Closed-form bounds for a benzenoid C₃₀H₁₈ hydrocarbon of seven rings in the Hubbard model

The molecule is C₃₀H₁₈, with the SMILES c1ccc2cc3c(cc2c1)c1ccccc1c1cc2ccc4ccccc4c2cc31. Its 30 carbons, numbered in that order, have one π orbital each, and the 36 bonds are 1–2–…–10, 11–12–…–30, 1–10, 4–9, 6–30, 7–11, 11–16, 17–30, 19–28 and 22–27. The Hamiltonian is H = −t Σ hᵢⱼ + U Σ nᵢ↑nᵢ↓, where hᵢⱼ = Σσ (c†ᵢσ cⱼσ + h.c.) hops along a bond. Here t = 1 and U = 3, so energies are in units of t.

We bracket E₀, the lowest energy of this finite lattice model with 30 π electrons, from the bond graph and its spectrum. Working figures are rounded, while bounds come from interval arithmetic.

Bounds are rounded outwards (lower ones down, upper ones up), and working figures to the nearest. Gaps and percentages come from the printed bounds, and a percentage after “at least” is rounded down.

The graph is bipartite, with the 15 atoms 1, 3, 5, 7, 9, 12, 14, 16, 18, 20, 22, 24, 26, 28 and 30 on one sublattice and 15 on the other, so by Lieb's theorem the ground state has spin 0. Its adjacency matrix A has no zero eigenvalues, and the eigenvalues are ±x, where y = x² solves y¹⁵ − 36y¹⁴ + 576y¹³ − … − 1024 = 0. So x = 2.59170, 2.38568, 2.19982, 1.94304, 1.76229, 1.55224, 1.41421, 1.35766, 1.21387, 1.13464, 1.06069, 0.82838, 0.71488, 0.54206 and 0.49161. Dropping the repulsion gives E₀ ≥ −2Σx ≥ −42.386.

Langer and Mattis's bound splits H − 22.5 by spin, into two copies of Tσ + 0.75Σsᵢ(nᵢσ − ½), where Tσ is one spin's hopping and sᵢ = 2nᵢ,−σ − 1 = ±1 is conserved. With s the diagonal matrix of those signs, each is at least −½tr√(A² + 0.5625 − 0.75(As + sA)). Changing sign on one sublattice reverses only the last term, so by concavity it can be dropped:
E₀ ≥ 22.5 − tr√(A² + 0.5625) ≈ 22.5 − 2(2.6980 + 2.5008 + 2.3242 + 2.0828 + 1.9152 + 1.7239 + 1.6008 + 1.5510 + 1.4269 + 1.3601 + 1.2991 + 1.1175 + 1.0361 + 0.9254 + 0.8968) = −26.4172, and the certified bound is E₀ ≥ −26.418.

Counting closed walks avoids the eigenvalues. From tr A² = 72, Jensen's inequality gives E₀ ≥ 22.5 − 30√(12/5 + 0.5625) ≥ −29.136. The graph has 36 bonds, 54 two-bond paths, 82 three-bond paths, 12 three-armed stars and seven 6-cycles, so tr A⁴ = 2×36 + 4×54 = 288 and tr A⁶ = 2×36 + 12×54 + 6×82 + 12×12 + 12×7 = 1440. The Gauss rule with these moments of y = x² has nodes at the roots of 2y² − 13y + 12, 1.114 and 5.386, with weights 20.969 and 9.031. It can only overestimate √(y + 0.5625), whose fourth derivative is negative, so E₀ ≥ −26.677, which recovers 90% of the 2.718 that Jensen lost.

For upper bounds, let the two spins fill the negative levels of −A with opposite staggered potentials ±Δ. At Δ = 0.8, with ω = √(x² + Δ²), each eigenvalue ±x contributes −x²/ω to the hopping energy and Δ/ω to the total staggered moment.

x | eigenvalues | ω | x²/ω | Δ/ω
2.59170 | 2 | 2.712 | 2.477 | 0.295
2.38568 | 2 | 2.516 | 2.262 | 0.318
2.19982 | 2 | 2.341 | 2.067 | 0.342
1.94304 | 2 | 2.101 | 1.797 | 0.381
1.76229 | 2 | 1.935 | 1.605 | 0.413
1.55224 | 2 | 1.746 | 1.380 | 0.458
1.41421 | 2 | 1.625 | 1.231 | 0.492
1.35766 | 2 | 1.576 | 1.170 | 0.508
1.21387 | 2 | 1.454 | 1.013 | 0.550
1.13464 | 2 | 1.388 | 0.928 | 0.576
1.06069 | 2 | 1.329 | 0.847 | 0.602
0.82838 | 2 | 1.152 | 0.596 | 0.694
0.71488 | 2 | 1.073 | 0.476 | 0.746
0.54206 | 2 | 0.966 | 0.304 | 0.828
0.49161 | 2 | 0.939 | 0.257 | 0.852

The hopping energy is −36.820, and the moment per atom is m = 0.5370. Each atom's double occupancy is (1 − mᵢ²)/4, and uneven moments only lower the total, so this spin-density wave's repulsion is at most 22.5(1 − m²) ≈ 16.012, and E₀ ≤ −20.807. A self-consistent unrestricted determinant reaches −20.861, with |n↑ − n↓| = 0.62 (5, 8), 0.61 (18, 29), 0.60 (20, 21), 0.59 (3, 10, 23), 0.58 (12, 15, 26), 0.57 (1, 2, 25), 0.56 (13, 14, 24), 0.48 (6, 7, 17, 28, 30), 0.47 (11, 16, 27) and 0.46 (4, 9, 19, 22) on the atoms in brackets.

The free determinant Φ can also be mixed with Σ(nᵢ↑ − ½)(nᵢ↓ − ½)Φ. Φ's bond orders pᵢⱼ = (sign A)ᵢⱼ run from 0.416 on 16–17 to 0.775 on 20–21. Before rounding, they have Σp⁴ = 5.048 over all pairs and Σp³ = 7.846 over bonds. By Wick's theorem the new state has norm² v = (30 + 2×5.048)/16 = 2.506, and lies (42.386 + 2×7.846)/(4v) = 5.794 above Φ. This two-state mixture has about −19.886 + 2.897 − √(2.897² + 9v), and gives E₀ ≤ −22.551.

A product of singlets puts the six-electron ground state on the hexagons {1, 2, 3, 4, 9, 10}, {11, 12, 13, 14, 15, 16}, {17, 18, 19, 28, 29, 30} and {22, 23, 24, 25, 26, 27} (at most −4.4333 each) and the two-electron one on 5–6, 7–8 and 20–21 (1.5 − √6.25 = −1.0000 each). The other nine bonds average to zero, so E₀ ≤ −20.733.

With the two-state mixture, −26.418 ≤ E₀ ≤ −22.551, a gap of 17% of that state's binding energy from separate atoms. A matrix-product state of bond dimension 200 reaches −24.167, so at least 41% of that gap is on the upper side. Redoing the closed-form constructions at other U, with Δ retuned (to 0, the free determinant, for U ≤ 2), gives:

U | E₀ ≥ | ≤ spin-density wave | ≤ two-state mixture | ≤ product of singlets | gap to the best of these
0.5 | −38.847 | −38.635 | −38.741 | −34.397 | 0.27%
1 | −35.713 | −34.885 | −35.289 | −31.089 | 1.2%
2 | −30.506 | −27.385 | −28.779 | −25.345 | 6.0%
4 | −23.160 | −16.495 | −16.451 | −17.160 | 35%
8 | −15.072 | −8.786 | 7.520 | −9.608 | 57%
16 | −8.511 | −4.472 | 55.018 | −4.979 | 71%